Order of two Bloch levels at Γ in a face-centred cubic lattice with space group Fd3̄

A particle in the infinite continuum has H = −∇² + V, with

V = 8 C₁
C₁ = cos(5x + y + 3z) − cos(5x + y − 3z) + cos(5x − y + 3z) + cos(5x − y − 3z) + cyclic

Lengths are in units of a/2π and energies of (2πħ/a)²/2m, for a cube of side a. Reciprocal vectors G = (h, j, l) have integer entries that are all even or all odd, and |G|² = h² + j² + l².

At Bloch vector k = (0, 0, 0), sector A is odd under (x, y, z) → (−x, y + π/2, z + π/2) and (−y, −z, −x). Sector B is even under (−x + π/2, y, −z + π/2) and (y + π/2, −z, x + π/2). Bound their lowest levels, E_A and E_B, and Δ = E_B − E_A. “+ cyclic” adds the two images, under x → y → z → x, of all the terms before it in its sum.

Bounds and percentage ranges are rounded outwards (lower limits down, upper ones up). Percentages, and bounds on Δ for this V, come from the printed numbers.

Term by term V ≥ −(8×12) = −96, and subdividing the cell proves V ≥ v = −67.9.

Sector A has symmetrized waves of kinetic energy 3, 4, 11, …, of which 16 are needed.

function | kinetic energy t | mean square
f₁ = sin(x + y) cos z + cos(x − y) sin z | 3 | 1/2
f₂ = sin(4x + 2z) − sin(4x − 2z) + cyclic | 20 | 3
f₃ = sin 4x cos 2y cos 2z + cyclic | 24 | 3/8
f₄ = sin(5x + y + z) + sin(5x + y − z) + sin(5x − y + z) − sin(5x − y − z) + cyclic | 27 | 6
f₅ = sin(3x + 3y) cos 3z + cos(3x − 3y) sin 3z | 27 | 1/2
f₆ = sin(5x + 3y + z) − sin(5x + 3y − z) + sin(5x − 3y + z) + sin(5x − 3y − z) + cyclic | 35 | 6
f₇ = cos 4x cos 4y sin 2z + cyclic | 36 | 3/8
f₈ = sin(5x + 3y + 3z) − sin(5x + 3y − 3z) − sin(5x − 3y + 3z) − sin(5x − 3y − 3z) + cyclic | 43 | 6
f₉ = sin 6x sin 2y sin 2z + cyclic | 44 | 3/8
f₁₀ = sin(6x + 4z) + sin(6x − 4z) + cyclic | 52 | 3
f₁₁ = cos 6x cos 2y sin 4z + cyclic | 56 | 3/8
f₁₂ = sin(7x + 3y + 3z) + sin(7x + 3y − 3z) + sin(7x − 3y + 3z) − sin(7x − 3y − 3z) + cyclic | 67 | 6
f₁₃ = sin(7x + 5y + z) − sin(7x + 5y − z) − sin(7x − 5y + z) − sin(7x − 5y − z) + cyclic | 75 | 6
f₁₄ = sin(9x + y + z) + sin(9x + y − z) + sin(9x − y + z) − sin(9x − y − z) + cyclic | 83 | 6
f₁₅ = sin(7x + 5y + 3z) − sin(7x + 5y − 3z) + sin(7x − 5y + 3z) + sin(7x − 5y − 3z) + cyclic | 83 | 6
f₁₆ = sin(9x + y + 5z) + sin(9x + y − 5z) + sin(9x − y + 5z) − sin(9x − y − 5z) + cyclic | 107 | 6

C₁f₁ = −(1/2) f₂ − f₃ + f₇ − f₉ + (1/2) f₁₀ + f₁₁
Vf₁ = −4 f₂ − 8 f₃ + 8 f₇ − 8 f₉ + 4 f₁₀ + 8 f₁₁
C₁f₂ = −3 f₁ + f₄ − 3 f₅ − (1/2) f₆ − (1/2) f₈ + (1/2) f₁₂ + (1/2) f₁₃ − (1/2) f₁₄ + f₁₅ + (1/2) f₁₆
Vf₂ = −24 f₁ + 8 f₄ − 24 f₅ − 4 f₆ − 4 f₈ + 4 f₁₂ + 4 f₁₃ − 4 f₁₄ + 8 f₁₅ + 4 f₁₆

So f₁ has energy θ = 3, and squared couplings (after normalization) w₂ = 4²×6 = 96, w₃ = 8²×(3/4) = 48, w₇ = 8²×(3/4) = 48, w₉ = 8²×(3/4) = 48, w₁₀ = 4²×6 = 96 and w₁₁ = 8²×(3/4) = 48. Orthogonal to f₁ and f₂, H ≥ t + v ≥ 4 − 67.9 = −63.9. So E = −63.91 is a lower bound if the Schur complement of H − E on f₁ and f₂ is nonnegative. Each other function lowers that by at most the product of its couplings over t + v − E, which leaves 1/2 × [[a, b], [b, c]], with
a = 66.91 − 48/20.01 − 48/32.01 − 48/40.01 − 96/48.01 − 48/52.01 ≥ 58.889
c = 503.46 − 1344/23.01 − 192/31.01 − 192/39.01 − 192/63.01 − 192/71.01 − 960/79.01 − 192/103.01 ≥ 414.172
b = −24
As a > 0 and ac ≥ b², E_A ≥ −63.91. From above, f₁ + u f₂ has energy (3 − 48 u + 120 u²)/(1 + 6 u²), and u = 0.19 gives E_A ≤ −1.46.

Sector B starts at t = 0, 3, 8, …, of which 14 are needed.

function | t | mean square
g₁ = 1 | 0 | 1
g₂ = cos 4x sin 2y sin 2z + cyclic | 24 | 3/8
g₃ = cos(5x + y + 3z) − cos(5x + y − 3z) + cos(5x − y + 3z) + cos(5x − y − 3z) + cyclic | 35 | 6
g₄ = sin 4x sin 4y cos 2z + cyclic | 36 | 3/8
g₅ = cos(6x + 2z) − cos(6x − 2z) + cyclic | 40 | 3
g₆ = cos 6x cos 2y cos 2z + cyclic | 44 | 3/8
g₇ = sin 6x cos 4y sin 2z + cyclic | 56 | 3/8
g₈ = sin 8x sin 4y cos 2z + cyclic | 84 | 3/8
g₉ = cos 8x cos 4y cos 4z + cyclic | 96 | 3/8
g₁₀ = cos(10x + 2y) − cos(10x − 2y) + cyclic | 104 | 3
g₁₁ = cos 8x sin 6y sin 2z + cyclic | 104 | 3/8
g₁₂ = sin 8x cos 6y sin 4z + cyclic | 116 | 3/8
g₁₃ = cos(10x + 6z) − cos(10x − 6z) + cyclic | 136 | 3
g₁₄ = cos 10x cos 2y cos 6z + cyclic | 140 | 3/8

C₁g₁ = g₃
Vg₁ = 8 g₃
C₁g₃ = 6 g₁ − 4 g₂ + 4 g₄ + g₅ + 4 g₆ + 4 g₇ − 4 g₈ + 4 g₉ − g₁₀ − 4 g₁₁ − 4 g₁₂ + g₁₃ + 2 g₁₄
Vg₃ = 48 g₁ − 32 g₂ + 32 g₄ + 8 g₅ + 32 g₆ + 32 g₇ − 32 g₈ + 32 g₉ − 8 g₁₀ − 32 g₁₁ − 32 g₁₂ + 8 g₁₃ + 16 g₁₄

Here θ = 0, and w₃ = 8²×6 = 384. Keeping g₁ and g₃, with E = −64.91 below 3 − 67.9:
a = 64.91
c = 599.46 − 384/21.01 − 384/33.01 − 192/37.01 − 384/41.01 − 384/53.01 − 384/81.01 − 384/93.01 − 576/101.01 − 384/113.01 − 192/133.01 − 96/137.01 ≥ 527.641
b = 48
As a > 0 and ac ≥ b², E_B ≥ −64.91. From above, g₁ + u g₃ has energy (96 u + 210 u²)/(1 + 6 u²), and u = −0.18 gives E_B ≤ −8.77.

So far −63.45 ≤ Δ ≤ 55.14, which leaves the order open. Now let P project on a sector's n functions of least kinetic energy, listed above or not. Ritz's upper bound ignores the rest. Schur's lower bound keeps the couplings to them, but lowers V to −67.9 among them. Aronszajn's lowers W = V + 67.9 ≥ 0 to WP(PWP)⁻¹PW, and also bounds the second level, which Temple's inequality needs.

sector | n | Ritz (upper) | Schur | Aronszajn | Temple | (upper − best lower)/splitting | time
A | 1 | 3.00 | −63.91 | −63.91 | no bound | 1.2×10⁶% | 5 ms
A | 3 | 3.00 | −57.03 | −55.92 | no bound | 1.0×10⁶% | 4 ms
A | 7 | −2.74 | −46.58 | −44.27 | no bound | 7.2×10⁵% | 5 ms
A | 16 | −10.01 | −28.31 | −24.42 | no bound | 2.5×10⁵% | 7 ms
A | 38 | −14.37 | −17.70 | −17.01 | −41.61 | 4.6×10⁴% | 10 ms
A | 84 | −15.78 | −15.98 | −15.96 | −18.73 | 3108% | 24 ms
A | 186 | −15.9118 | −15.9157 | −15.9155 | −16.0249 | 64% | 89 ms
A | 328 | −15.914889 | −15.914939 | −15.914937 | −15.917153 | 0.83% | 0.3 s
B | 1 | 0.00 | −64.91 | −64.91 | no bound | 1.1×10⁶% | 6 ms
B | 3 | 0.00 | −57.61 | −56.93 | no bound | 9.8×10⁵% | 5 ms
B | 7 | −0.49 | −48.72 | −44.59 | no bound | 7.6×10⁵% | 5 ms
B | 16 | −10.09 | −32.17 | −27.39 | no bound | 3.0×10⁵% | 8 ms
B | 37 | −14.28 | −17.79 | −17.02 | −64.54 | 4.7×10⁴% | 11 ms
B | 82 | −15.73 | −16.02 | −15.99 | −21.14 | 4490% | 26 ms
B | 187 | −15.9179 | −15.9214 | −15.9212 | −16.0562 | 57% | 93 ms
B | 328 | −15.920674 | −15.920736 | −15.920734 | −15.924527 | 1.0% | 0.3 s

Hence −0.005845 ≤ Δ ≤ −0.005737, and B is lower. The table's percentages take the splitting as 0.005791.

First-order perturbation theory gives Δ = −3. Second order gives 3 − 96/17 − 48/21 − 48/33 − 48/41 − 96/49 − 48/53 ≈ −10.42289 for A, which is provably too high, by 93960% to 95731% of |Δ|. For B it gives 0 − 384/35 ≈ −10.97143, which is provably too high, by 84675% to 86269% of |Δ|.

With λV in place of V, the two unrounded second-order sums predict Δ ≈ −3 + 2.4515 λ².

λ | predicted | certified Δ
−1 | −0.549 | [−0.00585, −0.00573]
0.25 | −2.85 | [−2.84, −2.83]
0.5 | −2.39 | [−1.89, −1.88]
1 | −0.549 | [−0.00585, −0.00573]
2 | 6.81 | [−0.0042, 0.0045]
4 | 36.2 | [−0.18, 0.18]